Exact dimer ground states of a spin-½ chain with one dimer and a lone spin per cell

Each cell n ∈ ℤ has spins aₙ, bₙ and cₙ of length ½ (ħ = 1), in that order. With Tₙ = aₙ + bₙ,

H = D + λV, D = Σₙ 0.5 Tₙ², V = Σₙ [aₙ·Tₙ₊₁ + 2 cₙ·Tₙ₊₁ + 2 cₙ·Tₙ].

Singlets on these dimers have energy 0. Bracket the range −λ₋ ≤ λ ≤ λ₊ in which no state is lower.

Bounds are rounded outwards (lower ones down, upper ones up). Percentages come from the printed bounds.

If C is a spin, or a sum of spins, outside a dimer of total spin T, and has length at most ℓ, then −r T²/2 ≤ C·T ≤ ℓ T²/2, with r = 1 for ℓ = ½ and ℓ + 1 otherwise, the triplet being the worst case. H ≥ 0 as long as each dimer's term in D pays for its terms in λV.

For λ > 0, the terms of V, grouped by dimer, obey (aₙ₋₁ + cₙ₋₁ + cₙ)·Tₙ + (cₙ₋₁ + cₙ)·Tₙ ≥ −(5/2 + 2) Tₙ²/2, so λ₊ ≥ 2/9.

Any state with ⟨λV⟩ < 0 wins once |λ| > ⟨D⟩/|⟨V⟩|. Trial states that gained little or nothing are left out. As a product state that repeats every two cells, couple a₁ with b₁ to a singlet, so that ⟨a₁·b₁⟩ = −3/4; likewise c₁ with a₂; likewise b₂ with c₂. Per cell this has ⟨D⟩ = 3/8 and ⟨V⟩ = −3/2, so λ₊ ≤ 1/4. The best state of a finite run, with singlets and unpolarized lone spins elsewhere, gives λ₊ ≤ 0.2432 on a₁…c₂ (total spin 0), 0.2424 on c₁…c₃ (½), 0.2423 on a₁…c₃ (½) and 0.2422 on c₁…c₄ (0). Sharing each term among its copies in a cluster, equally or optimally, gives these lower bounds on λ₊:

best cluster tried of each length | equal shares | optimized | short of 0.2422 by | time
a₁…b₂ | 0.222 | 0.2336 | 3.6% | 0.02 s
c₁…b₃ | 0.166 | 0.2336 | 3.6% | 0.03 s
c₁…c₃ | 0.223 | 0.2347 | 3.1% | 0.03 s
a₁…b₃ | 0.162 | 0.2402 | 0.83% | 0.05 s
a₁…c₃ | 0.191 | 0.2402 | 0.83% | 0.1 s
c₁…c₄ | 0.2331 | 0.2402 | 0.83% | 0.2 s
a₁…b₄ | 0.181 | 0.2411 | 0.45% | 0.8 s
a₁…c₄ | 0.2059 | 0.2411 | 0.45% | 5 s

So 0.2411 ≤ λ₊ ≤ 0.2422. The lower bound comes from the row a₁…b₄, and the upper from the finite run c₁…c₄, by separate certificates that are not printed.

For λ < 0, the terms of −V, grouped by dimer, obey −(aₙ₋₁ + cₙ₋₁ + cₙ)·Tₙ − (cₙ₋₁ + cₙ)·Tₙ ≥ −(3/2 + 1) Tₙ²/2, so λ₋ ≥ 2/5.

As a product state that repeats every cell, point a₁, b₁, c₁ up. Per cell this has ⟨D⟩ = 1 and ⟨V⟩ = 5/2, so λ₋ ≤ 2/5. So λ₋ = 2/5 exactly.